Stretching zero-point energy of singlet HSiI

Consider the 2 bonds of singlet HSiI, leaving out all other motion: 1 is Si–I (2.491 Å, a = 1.29 Å⁻¹); 2 is Si–H (1.522 Å, a = 1.5 Å⁻¹). With Δrᵢ a bond's extension and aᵢ its Morse parameter, let xᵢ = aᵢΔrᵢ ∈ ℝ, pᵢ = −i∂/∂xᵢ and yᵢ = 1 − exp(−xᵢ). Wilson's kinetic matrix and B3LYP/def2-TZVPP force constants, rounded and without couplings under 0.4%, give symmetric matrices g and f. In cm⁻¹, H = p·gp + y·fy, with

p·gp = 1.22p₁² + 39p₂² − 0.14p₁p₂,
y·fy = 23600y₁² + 26400y₂² + 280y₁y₂.

Bound its lowest eigenvalue E. All claims are about this model, not about experiment.

Bounds, including any figure marked "at least" or "at most", are rounded outwards (lower ones down, upper ones up); within lower bounds, ε and d·η/2 are rounded up, and the bonds' energies down, while the full N is shrunk slightly. The percentages below come from the printed numbers.

Uncoupled, each bond would be a Morse oscillator with energy √(gᵢᵢfᵢᵢ) − gᵢᵢ/4, in all 169.377056 + 1004.942072 = 1174.319128. Since |2gᵢⱼpᵢpⱼ| ≤ ε(gᵢᵢpᵢ² + gⱼⱼpⱼ²) for ε = |gᵢⱼ|/√(gᵢᵢgⱼⱼ), and likewise for f, paying for the cross terms leaves the shares (0.989, 0.989) of the gᵢᵢ and (0.994, 0.994) of the fᵢᵢ. So E ≥ 167.93 + 996.42 = 1164.35, and with one quantum in bond 1 the next level is at least 1498.42.

Completing a square with any vector field F(x) gives p·gp ≥ div F − F·g⁻¹F. Take F = N(y − η) for a matrix N with diagonal d, so that div F = Σdᵢ(1 − yᵢ), and put η = f⁻¹d/2. What remains is a quadratic form, and

E ≥ tr N − d·η/2 whenever f − Nᵀg⁻¹N ⪰ 0.

For N = diag(168.7, 1013.7) that matrix has the pivots 270, 2.74, and E ≥ 1182.4 − 10.02. The choice N = √(gf) makes the matrix vanish. Its trace is half the sum of the harmonic frequencies 339.3, 2029.4, which before their rounding is at least 1184.356080. It has d = (169.67, 1014.69) and η = (0.00348, 0.0192), whose unrounded values give d·η/2 ≤ 10.035868. A rounded version that passes the test exactly is N = [169.66, −1.42; 3.22, 1014.68], which gives 1174.304.

From above, take the product of exp(−bᵢ(1 − mᵢ)xᵢ + bᵢyᵢ), with b = (139.1, 26.02) and means ⟨y⟩ = m = (0.00348, 0.0192). Its energy is 582.2038 (kinetic) + 582.0977 (variances) + 10.0366 (m·fm). Ritz's method multiplies it by polynomials in y. Each distance below is to the best opposite bound, 1174.320243 or 1174.320244, relative to the anharmonic correction 10.035868.

method | bound | distance | time
N diagonal | ≥ 1172.38 | 19% | 20 ms
N full (4 entries) | ≥ 1174.320212 | 0.00032% | 2 ms
degree 0 (1 function) | ≤ 1174.339 | 0.19% | 10 ms
degree 2 (6 functions) | ≤ 1174.32052 | 0.0028% | 10 ms
degree 4 (15 functions) | ≤ 1174.320245 | 2.0×10⁻⁵% | 10 ms
degree 6 (28 functions) | ≤ 1174.320244 | 1.0×10⁻⁵% | 10 ms

Temple's inequality, with the variance 3.256×10⁻⁵ at degree 6 and the next level's bound 1498.42, gives E ≥ 1174.320243. That beats the full N. So 1174.320243 ≤ E ≤ 1174.320244 for singlet HSiI, and the uncoupled value is too low by at least 0.0011.

Relative to the diagonal, bonds 1 and 2 are coupled by −0.010 in g and 0.006 in f, and their y's have correlation −0.006 in the Ritz state. Ignoring it costs at most 2.0 from below (N diagonal) and at most 0.019 from above (a product).

For other masses, recalculate the full N, and the Ritz value at degree 6 with b and m adapted to the new g. A deuteron on bond 2 makes g₂₂ = 20.2 and 894.57443 ≤ E ≤ 894.57449.

Gaps and ratios use the printed bounds unless stated. Intermediate decimals and uncertified values are each rounded from full precision. The final lower bound is from Temple's inequality. The rounded N that is printed proves less.